Periodic minorants for the fluxonium potential φ² − 2 cos φ − cos 2φ

A Josephson junction shunted by an inductor, at zero flux, has H = 4n² + V in units of its charging energy, with V = φ² − 2 cos φ − cos 2φ. Here n = −i d/dφ, and φ runs over the whole line. Bound the two lowest levels, E₀ and E₁.

Bounds, including those on π² and E₁ − E₀, are rounded outwards (lower ones down, upper ones up). Gaps come from the printed numbers.

Replacing the cosines by −3 leaves an oscillator of frequency 4, so E₀ ≥ −1.00 and E₁ ≥ 3.00. To do better, take a whole number M, put z = cos(φ/M), and keep the first J of the positive terms in φ² = M²[2(1 − z) + (1/3)(1 − z)² + (4/45)(1 − z)³ + …], for |φ| ≤ πM. Neumann cuts at ±πM only lower the levels, so in each parity the lesser of the inner level and the least V outside is a lower bound. With M = 2, V > 36.2 outside, as π² > 9.8, and J = 1 gives V ≥ −8z⁴ + 4z² − 8z + 9 inside. The inner problem's lowest even and odd states ψ have the sign of a factor G, so μₜ = ∫zᵗGψ dφ are moments of a positive measure (Handy and Bessis). Write (H − E)Gh(z) = GR, with primes for d/dz. Then ∫GRψ dφ = 0 is their recursion.
For E₀, with G = 1 and μ₀ = 1:
  R = (z² − 1)h″ + zh′ + (−8z⁴ + 4z² − 8z + 9 − E)h
  −8μₜ₊₄ + 4μₜ₊₂ − 8μₜ₊₁ + [(t² + 9) − E]μₜ − t(t − 1)μₜ₋₂ = 0
  μ₄ = 1.125 − 0.125E − μ₁ + 0.5μ₂
  μ₅ = 1.25μ₁ − 0.125Eμ₁ − μ₂ + 0.5μ₃
  μ₆ = (5 − E − 8μ₁ + 30μ₂ − 2Eμ₂ − 16μ₃)/16
At E = 0.34,
  h = z⁶ + 0.5z³ + 0.8z² + 0.3z + 0.21
  h′ = 6z⁵ + 1.5z² + 1.6z + 0.3
  h″ = 30z⁴ + 3z + 1.6
  R = −8z¹⁰ + 4z⁸ − 12z⁷ + 38.26z⁶ − 0.4z⁵ − 32.48z⁴ + 3.63z³ + 8.568z² − 1.782z + 0.2186
R is positive for −1 < z < 1, with minimum 0.014 at z ≈ 0.770. As h > 0 too, the local energy E + R/h exceeds E, and E₀ > 0.34 (Barta).
For E₁, with G = sin(φ/4) and μ₀ = 1:
  R = (z² − 1)h″ + (2z + 1)h′ + (−8z⁴ + 4z² − 8z + 9.25 − E)h
  −8μₜ₊₄ + 4μₜ₊₂ − 8μₜ₊₁ + [0.25(4t² + 4t + 37) − E]μₜ + tμₜ₋₁ − t(t − 1)μₜ₋₂ = 0
  μ₄ = (37 − 4E − 32μ₁ + 16μ₂)/32
  μ₅ = (4 + 45μ₁ − 4Eμ₁ − 32μ₂ + 16μ₃)/32
  μ₆ = (21 − 4E − 16μ₁ + 138μ₂ − 8Eμ₂ − 64μ₃)/64
At E = 5.8,
  h = z⁶ + z⁵ + 0.8z³ + 1.6z² + 1.25z + 0.59
  h′ = 6z⁵ + 5z⁴ + 2.4z² + 3.2z + 1.25
  h″ = 30z⁴ + 20z³ + 4.8z + 3.2
  R = −8z¹⁰ − 8z⁹ + 4z⁸ − 10.4z⁷ + 24.65z⁶ + 32.65z⁵ − 29.72z⁴ − 15.44z³ + 9.88z² + 0.4925z + 0.0855
R is positive for −1 < z < 1, with minimum 0.023 at z ≈ 0.662. Also h > 0, so E₁ > 5.8.

The table has the best bounds found for other M and J too, each with an exactly checked h. Diagonalization guides the choice of M, E and the highest moment, and the times leave out the lower orders run first. The gap is from E₀'s lower bound to its best upper bound, which is given below, relative to E₁ − E₀ ≈ 5.83.

M | J | highest moment in either parity | E₀ ≥ | E₁ ≥ | gap | seconds
2 | 1 | 16 | 0.423 | 6.03 | 0.0056 | 0.3
2 | 2 | 16 | 0.4519 | 6.242 | 6.6×10⁻⁴ | 0.3
3 | 1 | 24 | 0.441 | 6.18 | 0.0025 | 0.6
3 | 3 | 32 | 0.455674 | 6.2861 | 1.3×10⁻⁵ | 1
4 | 4 | 40 | 0.4557497 | 6.287445 | 4.8×10⁻⁷ | 2
5 | 8 | 40 | 0.45575219 | 6.2874704 | 4.8×10⁻⁸ | 3

For M = 3 and J = 3 the potential is −32z⁶ + 48z⁴ − 8.8z³ − 12.6z² − 20.4z + 22.8. Moments up to z⁸, z¹², z¹⁶, z²⁰, z²⁴ and z³² give E₀ ≥ −1.2, 0.28, 0.4469, 0.45537, 0.455666 and 0.455674.

From above, a Gaussian of variance v, and φ times it, have the energies
  1/v + v − 2 exp(−0.5v) − exp(−2v)
  3/v + 3v − 2(1 − v) exp(−0.5v) − (1 − 4v) exp(−2v)

oscillator states of each parity | v | E₀ ≤ | E₁ ≤
1 | 0.7 | 0.473 | 6.41
4 | 0.7 | 0.45591 | 6.28790
12 | 0.5 | 0.45575247 | 6.2874723
45 | 0.4 | 0.45575247 | 6.2874723

So the best bounds put the transition energy E₁ − E₀ in [5.83171793, 5.83172011].